The best order of 6 unequal ions in a linear harmonic trap

6 classical particles move on the x axis: 2 of kind A (charge q = 2, trap energy 0.5x²), 1 of kind B (charge q = 3, trap energy 0.5x²), 1 of kind C (charge q = 4, trap energy 0.5x²) and 2 of kind D (charge q = 9, trap energy 0.5x²). A pair at distance r adds qq′/r. Find the order in the ground state, and enclose its energy E₀.

Bounds, including the cost of other orders, are rounded outwards (lower ones down, upper ones up), and the closest rival's energy down and its slack up. Percentages come from the printed bounds.

Clusters first. Write each trap energy as kx²/2. The k total 6, so Lagrange's identity bounds the trap energy below by Σ_pairs kk′r²/12, and each pair can be minimized alone.
pair | number | energy | best r | minimum
AA | 1 | (1/12)r² + 4/r | 2.884 | 2.0801
AB | 2 | (1/12)r² + 6/r | 3.302 | 2.7257
AC | 2 | (1/12)r² + 8/r | 3.634 | 3.3019
AD | 4 | (1/12)r² + 18/r | 4.762 | 5.6696
BC | 1 | (1/12)r² + 12/r | 4.16 | 4.3267
BD | 2 | (1/12)r² + 27/r | 5.451 | 7.4293
CD | 2 | (1/12)r² + 36/r | 6 | 9.0000
DD | 1 | (1/12)r² + 81/r | 7.862 | 15.4536
So E₀ ≥ 89.45. The sum of a triple's three such pair energies has the minimum (certified as below) AAB 8.258 (×1), AAC 9.413 (×1), AAD 14.154 (×2), BAC 11.031 (×2), BAD 16.425 (×4), CAD 18.475 (×4), DAD 27.031 (×2), CBD 21.903 (×2), DBD 31.120 (×1), DCD 34.956 (×1). Each pair lies in 4 triples, and dividing the total by 4 gives E₀ ≥ 92.89. The 15 clusters of 4, divided by 6, give 96.58. The 6 clusters of 5, divided by 4, give 100.07.

In a fixed order each pair energy is convex in x′ − x, so it lies above its tangent at trial positions, a constant force qq′/r². The particles then decouple. With G the net force on one from the others, minimizing kx²/2 − Gx gives E ≥ E_trial − Σ (kx − G)²/(2k) for that whole order. Take DBAACD at −5.3, −2.1, −0.7, 0.5, 2.1, 5.5. For each later particle, a row gives the distance, the pair energy and the force on that particle.
D₁ | 3.2, 8.438, 2.637 | 4.6, 3.913, 0.851 | 5.8, 3.103, 0.535 | 7.4, 4.865, 0.657 | 10.8, 7.5, 0.694
B₂ | 1.4, 4.286, 3.061 | 2.6, 2.308, 0.888 | 4.2, 2.857, 0.68 | 7.6, 3.553, 0.467
A₃ | 1.2, 3.333, 2.778 | 2.8, 2.857, 1.02 | 6.2, 2.903, 0.468
A₄ | 1.6, 5, 3.125 | 5, 3.6, 0.72
C₅ | 3.4, 10.588, 3.114
particle | G | kx | slack
D₁ | −5.374 | −5.3 | 0.00274
B₂ | −2.459 | −2.1 | 0.0644
A₃ | −0.354 | −0.7 | 0.0599
A₄ | 0.356 | 0.5 | 0.0104
C₅ | 2.368 | 2.1 | 0.0359
D₆ | 5.463 | 5.5 | 0.000685
The rows' pair energies sum to 27.819 + 13.004 + 9.093 + 8.6 + 10.588, and the trap adds 33.950. The minimum for DBAACD is therefore in [102.87, 103.06].

trial for DBAACD | lower | upper | gap/E₀
equal spacing 2.2 from −5.5, matched to the equilibrium | 42 | 113 | 69%
equilibrium rounded to 0.1 | 102.87 | 103.06 | 0.18%
equilibrium rounded to 0.01 | 103.0364 | 103.0376 | 0.0012%
equilibrium rounded to 0.001 | 103.0374418 | 103.0374489 | 6.9×10⁻⁶%
Measured from the final upper bound, the cluster bounds leave 13%, 9.8%, 6.3% and 2.9%.

The closest rival, DABACD, taken at −5.2, −2.2, −0.8, 0.6, 2.2, 5.6, has the unbalanced forces −0.082, −0.081, 0.202, −0.338, 0.215, −0.116, so it can't go below its energy less its slack, 103.677 − 0.115 = 103.562. Certifying all 90 orders (up to reflection) at their equilibria, in interval arithmetic, took 0.1 s. The table has the lowest 14 and the highest two.
rank | order | spacings | E, at least
1 | DBAACD | 3.20, 1.46, 1.19, 1.63, 3.37 | 103.0374479
2 | DABACD | 3.01, 1.42, 1.37, 1.64, 3.37 | 103.666
3 | DAABCD | 3.01, 1.25, 1.35, 1.83, 3.36 | 103.799
4 | DACABD | 3.02, 1.56, 1.52, 1.47, 3.19 | 104.14
5 | DAACBD | 3.01, 1.25, 1.50, 1.80, 3.19 | 104.28
6 | DABCAD | 3.01, 1.41, 1.72, 1.56, 3.02 | 104.85
7 | CDAABD | 2.83, 2.29, 1.21, 1.47, 3.20 | 110.56
8 | CDABAD | 2.82, 2.30, 1.39, 1.41, 3.02 | 111.28
9 | CDBAAD | 2.80, 2.51, 1.36, 1.25, 3.02 | 111.53
10 | BDAACD | 2.46, 2.31, 1.21, 1.64, 3.37 | 112.13
11 | CBAADD | 2.11, 1.43, 1.18, 2.22, 4.07 | 112.67
12 | BDACAD | 2.45, 2.33, 1.56, 1.55, 3.03 | 113.46
13 | CABADD | 1.95, 1.35, 1.37, 2.23, 4.06 | 113.59
14 | BDCAAD | 2.43, 2.71, 1.50, 1.24, 3.02 | 113.89
89 | AADDCB | 1.26, 1.83, 3.26, 2.45, 1.84 | 135.96
90 | ABDDCA | 1.36, 2.14, 3.26, 2.40, 1.47 | 138.22
The first equilibrium's energy is at most 103.0374480. So 103.0374479 ≤ E₀ ≤ 103.0374480, and the ground state is DBAACD. Any inequivalent order costs at least 0.62 more, about 0.60% of E₀.